Stability against breakup of charges (+4, −1, −1, −2) of masses (∞, 3, 3, 1) in a plane

Four point charges move in a continuous plane, with H = Σ pᵢ²/2mᵢ + Σᵢ<ⱼ qᵢqⱼ/rᵢⱼ and ħ = 1. Particles 1 to 4 have charges +4, −1, −1, −2 and masses ∞, 3, 3, 1. E is the bottom of the spectrum, with identical particles symmetric in space. Labels such as 12 name groups of particles. Is there a bound state, and by how much?

All bounds are rounded outwards (lower ones down, upper ones up). Percentages come from the printed numbers and, except the first trial function's, are rounded down.

By the HVZ theorem the continuum starts at the lowest breakup into two fragments. A trial energy proves binding only against lower bounds on those. A fragment with no attraction counts as 0, and a pair with attraction −g/r and ν = 1/mᵢ + 1/mⱼ has −2g²/ν. Triples are bounded below by a verified local energy (Barta) or by their pairs. Upper bounds come from Gaussians or from their own breakups. Rounded outwards:
12, 13: g = 4, ν = 1/3, energy −96
14: g = 8, ν = 1, energy −128
123: [−165.965, −165.592], at least 72% below its pair 12
124, 134: [−183.335, −182.876], at least 42% below its pair 14

The breakups, up to symmetry, are:
fragments | their charges | energy
124 + 3 | +1, −1 | [−183.335, −182.876]
123 + 4 | +2, −2 | [−165.965, −165.592]
14 + 23 | +2, −2 | −128
12 + 34 | +3, −3 | −96
234 + 1 | −4, +4 | 0
The lowest is 124 + 3. If the lowest breakup has oppositely charged fragments, their 1/r tail binds them. Here every breakup is of that type. So the system is bound whatever a trial function gives.

A first trial function is exp(−Σ aᵢⱼrᵢⱼ²), with a₁₂ = a₁₃ = 170, a₁₄ = 41 and the rest zero. Its kinetic energy is Σaν ≈ (2 × 170 × 1/3 + 41 × 1) ≈ 154.3. Each ⟨1/r⟩ is √(2π/Ω), where Ω is the pair's resistance in a network of conductances aᵢⱼ: Ω₁₂ = Ω₁₃ = 0.005882, Ω₁₄ = 0.02439, Ω₂₃ = 0.01176, Ω₂₄ = Ω₃₄ = 0.03027. The potential energy is −8 × 32.68 − 8 × 16.05 + 23.11 + 4 × 14.41 ≈ −309.1. The total, about −154.8, is 16% short of −183.335.

Sums of such Gaussians, symmetrized and with every aᵢⱼ locally optimized as a random search adds terms, under a growing cap on their widths, give in ball arithmetic the upper bounds U. Margins are relative, and rounded down.
Gaussians | U | margin below −183.335 | below −182.876 (no proof) | seconds
1 | −170.5 | −7.01% | −6.77% | 0.03
3 | −203.5 | 10.9% | 11.2% | 0.08
8 | −214.7 | 17.1% | 17.4% | 0.3
20 | −217.339 | 18.5% | 18.8% | 1.3
60 | −217.823 | 18.8% | 19.1% | 3.7
200 | −217.856 | 18.8% | 19.1% | 15

U first passes −183.335 with three Gaussians. The system is bound, by at least 34.5. A separate splitting of H into triples gives E ≥ −221.08, so the binding energy is at most 38.3.

In the last trial state (⟨1/r⟩ is rounded so as to raise the energy, and ⟨r⟩ is uncertified):
pairs | qᵢqⱼ | ⟨1/r⟩ | ⟨r⟩ | ⟨r⟩ of the pair alone
12, 13 | −4 | 40.421 | 0.0532 | 0.0417
14 | −8 | 24.812 | 0.0863 | 0.0625
23 | +1 | 21.656 | 0.0809 | –
24, 34 | +2 | 16.125 | 0.109 | –